Proving Temple's hypothesis for ¹Σ⁺, ³Σ⁺ and ³Π in BeHeH⁵⁺ (line, R = 0.6 bohr)

Two electrons move in the continuum around fixed nuclei: Be, H and He lie on a line in that order, with spacing R, where R = 0.6. In atomic units Ĥ = h₁ + h₂ + 1/r₁₂, with h = −∇²/2 − 4/r_Be − 1/r_H − 2/r_He. Energies omit the nuclear repulsion, 2/0.6 + 4/0.6 + 8/1.2 ≈ 16.667. The point group is C∞v, of whose rotations about the z axis only multiples of 45° are used to sort the states. In each of the sectors ¹Σ⁺ (totally symmetric), ³Σ⁺ and ³Π (transforming like x), the levels are E₀ ≤ E₁ ≤ …, with each multiplet counted once. How much repulsion must a bound on E₁ keep for Temple's inequality to bound E₀?

Bounds are rounded outwards (lower ones and ρ down, upper ones up). Gaps and widths come from the printed numbers, and the gaps are rounded up.

For a normalized ψ of K symmetrized correlated Gaussians, λ = ⟨Ĥ⟩ is an upper bound and r = (Ĥ − λ)ψ is the residual. If λ < ρ ≤ E₁, then (Ĥ − E₀)(Ĥ − ρ) ≥ 0, which gives Temple's E₀ ≥ λ − ‖r‖²/(ρ − λ). Even with half its kinetic energy, h is certified to stay above −21. So with T the electrons' kinetic energy and any s > 0, Ĥ + c ≥ (T + s)/2 for c = 42 + s/2. Dividing the product by Ĥ + c discounts the residual's short wavelengths, and gives the weighted bound E₀ ≥ λ − μ(ρ + c)/(ρ − λ) for a certified μ ≥ 2⟨r|(T + s)⁻¹|r⟩. Both norms are rounded up far enough to cover the rounding of λ.

The states of h below −1.27 are counted by the eigenvalues above 1 of its Birman–Schwinger kernel. Expanding that in 1950 Sturmians, with a bound on the rest, shows that eigenvalue number 30 is at most 0.971, so there are only 29: 9×σ + 6×π + 3×δ + φ. Gaussian orbitals |i⟩ approximate those, and 4×σ + 2×π + δ more, marked °, allow for correlation. Bounds on their residuals prove h ≥ Σ eᵢ|i⟩⟨i| − 1.27(1 − P), where P projects on all 39. These are the main ones used below, with their radius about the centre of charge, their mean inverse distance from each kind of centre (which shows where they sit) and their e:

orbital | √⟨r²⟩ | ⟨1/r_Be⟩ | ⟨1/r_H⟩ | ⟨1/r_He⟩ | e
1σ | 0.563 | 3.92 | 1.82 | 0.91 | −11.439
2σ | 0.833 | 1.30 | 1.89 | 2.21 | −6.866
1π | 1.07 | 1.19 | 1.15 | 0.87 | −4.516
3σ | 1.42 | 1.13 | 1.01 | 0.71 | −3.898
4σ | 1.3 | 1.13 | 1.08 | 1.25 | −3.459
5σ | 1.9 | 0.67 | 0.75 | 0.79 | −2.784
2π | 1.6 | 0.77 | 0.78 | 0.81 | −2.779
3π | 2.3 | 0.60 | 0.59 | 0.50 | −2.225
6σ | 2.8 | 0.56 | 0.53 | 0.41 | −1.979
4π | 2.6 | 0.46 | 0.46 | 0.47 | −1.581
5π | 3.2 | 0.43 | 0.43 | 0.44 | −1.543
10σ° | 1.6 | 1.74 | 1.81 | 0.93 | −0.920
7π° | 1.7 | 1.22 | 1.30 | 1.13 | −0.266
12σ° | 1.5 | 2.21 | 1.93 | 1.08 | −0.012
8π° | 1.8 | 1.70 | 1.27 | 0.77 | 0.033

Without repulsion a configuration has its bare energy, the sum of its e. A state with an electron outside P is only known to lie above −11.439 − 1.27 = −12.709, a ceiling on every bound from these orbitals. Bazley's projection restores part of the repulsion: by Cauchy–Schwarz, 1/r₁₂ is at least the operator that is (Q r₁₂ Q)⁻¹ on a set Q of configurations and 0 elsewhere, so that replacement lowers every level. A bound is set either by an eigenvalue of the matrix inside Q or by something left outside. Q starts from the lowest two configurations. Each later step adds the lowest one outside if that holds the bound down, and otherwise the one that gains most at that step. The first few give a certificate: with their bare energies D on a diagonal and a rounded matrix M ≥ Q r₁₂ Q, completing squares in D + M⁻¹ − x leaves as many negative ones as there are eigenvalues below x. That is done with the exact M⁻¹ and shown rounded, without terms under 0.0005, and rounding M and x can leave it a little below the table's row for the same configurations. The conclusions use each table's last row, and not these short certificates. Each table also shows how far below λ the two bounds on E₀ fall with that ρ, rounded up.

¹Σ⁺ has 13·14/2 (σ⊗σ) + 8·9/2 (π⊗π) + 4·5/2 (δ⊗δ) + 1·2/2 (φ⊗φ) = 138 configurations. With K = 256 (48 s), λ = −20.5715794, ‖r‖² = 0.996, s = 10, c = 47 and μ = 2.74×10⁻⁶.

added to Q | its bare energy | ρ set by | ρ | ρ − λ | Temple gap | weighted gap
nothing |  | 1σ 2σ | −18.305 | 2.2665794 | 0.440 | 0.0000347
(1σ)² | −11.439 − 11.439 = −22.878 | 1σ 2σ | −18.305 | 2.2665794 | 0.440 | 0.0000347
1σ 2σ | −11.439 − 6.866 = −18.305 | Q's matrix | −17.277 | 3.2945794 | 0.303 | 0.0000248
1σ 4σ | −11.439 − 3.459 = −14.898 | Q's matrix | −17.238 | 3.3335794 | 0.299 | 0.0000245
1σ 5σ | −11.439 − 2.784 = −14.223 | Q's matrix | −17.225 | 3.3465794 | 0.298 | 0.0000244
1σ 12σ° | −11.439 − 0.012 = −11.451 | Q's matrix | −17.212 | 3.3595794 | 0.297 | 0.0000243
(2σ)² | −6.866 − 6.866 = −13.732 | Q's matrix | −17.201 | 3.3705794 | 0.296 | 0.0000243
all 138 |  | Q's matrix | −17.089 | 3.4825794 | 0.286 | 0.0000236

Dropping the repulsion already gives ρ > λ. For the first three, with x = −17.239:

rows of M | rows of M⁻¹, to four decimals | diagonal of D + M⁻¹ − x
0.555  −0.127  −0.070 | 1.8809  0.2672  0.1423 | −3.7581
−0.127  1.016  −0.229 | 0.2672  1.0612  0.1931 | −0.0048
−0.070  −0.229  1.355 | 0.1423  0.1931  0.7780 | 3.1190

The quadratic form is about −3.758(v₁ − 0.071v₂ − 0.038v₃)² + 3.124(v₃ + 0.065v₂)² + 0.0010v₂². Outside Q nothing is below 1σ 3σ at −15.337, so E₁ ≥ −17.239, against the table's −17.238.

³Σ⁺ has 13·12/2 (σ⊗σ) + 8·7/2 (π⊗π) + 4·3/2 (δ⊗δ) = 112 configurations. With K = 256 (46 s), λ = −17.310179, ‖r‖² = 0.972, s = 10, c = 47 and μ = 8.78×10⁻⁶.

added to Q | its bare energy | ρ set by | ρ | ρ − λ | Temple gap | weighted gap
nothing |  | 1σ 3σ | −15.337 | 1.973179 | 0.493 | 0.000141
1σ 2σ | −11.439 − 6.866 = −18.305 | 1σ 3σ | −15.337 | 1.973179 | 0.493 | 0.000141
1σ 3σ | −11.439 − 3.898 = −15.337 | 1σ 4σ | −14.898 | 2.412179 | 0.403 | 0.000117
1σ 4σ | −11.439 − 3.459 = −14.898 | Q's matrix | −14.558 | 2.752179 | 0.354 | 0.000104
1σ 6σ | −11.439 − 1.979 = −13.418 | Q's matrix | −14.536 | 2.774179 | 0.351 | 0.000103
1σ 10σ° | −11.439 − 0.920 = −12.359 | Q's matrix | −14.509 | 2.801179 | 0.347 | 0.000102
1π 8π° | −4.516 + 0.033 = −4.483 | Q's matrix | −14.506 | 2.804179 | 0.347 | 0.000102
all 112 |  | Q's matrix | −14.471 | 2.839179 | 0.343 | 0.000101

Dropping the repulsion already gives ρ > λ. For the first three, with x = −14.559:

rows of M | rows of M⁻¹, to four decimals | diagonal of D + M⁻¹ − x
1.130  −0.124  −0.178 | 0.9135  0.0892  0.1188 | −2.8325
−0.124  1.300  −0.023 | 0.0892  0.7782  0.0244 | 0.0002
−0.178  −0.023  1.386 | 0.1188  0.0244  0.7372 | 0.3982

The quadratic form is about −2.833(v₁ − 0.032v₂ − 0.042v₃)² + 0.403(v₃ + 0.070v₂)² + 0.0010v₂². Outside Q nothing is below 1σ 5σ at −14.223, so E₁ ≥ −14.559, against the table's −14.558.

³Π has 13·8 (σ⊗π) + 8·4 (π⊗δ) + 4·1 (δ⊗φ) = 140 configurations. With K = 256 (69 s), λ = −14.949149, ‖r‖² = 1.26, s = 10, c = 47 and μ = 2.65×10⁻⁵. This ψ also reaches ³Φ, which Bazley's bound puts above −12.709.

added to Q | its bare energy | ρ set by | ρ | ρ − λ | Temple gap | weighted gap
nothing |  | 1σ 2π | −14.218 | 0.731149 | 1.73 | 0.001189
1σ 1π | −11.439 − 4.516 = −15.955 | 1σ 2π | −14.218 | 0.731149 | 1.73 | 0.001189
1σ 2π | −11.439 − 2.779 = −14.218 | 1σ 3π | −13.664 | 1.285149 | 0.981 | 0.000688
1σ 3π | −11.439 − 2.225 = −13.664 | Q's matrix | −13.593 | 1.356149 | 0.930 | 0.000653
1σ 5π | −11.439 − 1.543 = −12.982 | Q's matrix | −13.577 | 1.372149 | 0.919 | 0.000646
1σ 7π° | −11.439 − 0.266 = −11.705 | Q's matrix | −13.558 | 1.391149 | 0.906 | 0.000638
1σ 4π | −11.439 − 1.581 = −13.020 | Q's matrix | −13.555 | 1.394149 | 0.904 | 0.000636
all 140 |  | Q's matrix | −13.537 | 1.412149 | 0.893 | 0.000628

Dropping the repulsion already gives ρ > λ. For the first three, with x = −13.594:

rows of M | rows of M⁻¹, to four decimals | diagonal of D + M⁻¹ − x
1.127  −0.156  −0.271 | 0.9247  0.0809  0.1091 | −1.4363
−0.156  1.635  0.110 | 0.0809  0.6207  −0.0209 | −0.0033
−0.271  0.110  2.215 | 0.1091  −0.0209  0.4659 | 0.3959

The quadratic form is about −1.436(v₁ − 0.056v₂ − 0.076v₃)² + 0.404(v₃ − 0.037v₂)² + 0.0008v₂². Outside Q nothing is below 1σ 4π at −13.020, so E₁ ≥ −13.594, against the table's −13.593.

Below, E₀ is enclosed by λ and the smallest gap. Separate Ritz calculations bound E₁ from above. The width of E₀'s enclosure is given relative to the ionization energy (the ion's ground energy, from a separate trial function, less this level's upper bound: −11.437 + 20.571 = 9.134 for ¹Σ⁺, −11.437 + 17.310 = 5.873 for ³Σ⁺, −11.437 + 14.949 = 3.512 for ³Π).

sector | leading configurations of E₀ → E₁ (uncertified) | E₀ | width | E₁ | E₁ − E₀
¹Σ⁺ | (1σ)² (97%) → 1σ 2σ (96%) | [−20.5716030, −20.5715794] | 0.00026% | [−17.089, −17.012] | [3.482, 3.560]
³Σ⁺ | 1σ 2σ (99%) → 1σ 3σ (96%) | [−17.310280, −17.310179] | 0.0017% | [−14.471, −14.447] | [2.839, 2.864]
³Π | 1σ 1π (98%) → 1σ 2π (96%) | [−14.949777, −14.949149] | 0.018% | [−13.537, −13.510] | [1.412, 1.440]

The second Ritz value of ψ's Gaussians, −14.424 in ³Σ⁺ and −13.499 in ³Π, is above E₁ and would be a false ρ. The lowest triplet is ³Σ⁺, as the same methods give ³Π ≥ −14.949777, ³Δ ≥ −13.267 and at least −12.709 in every other sector.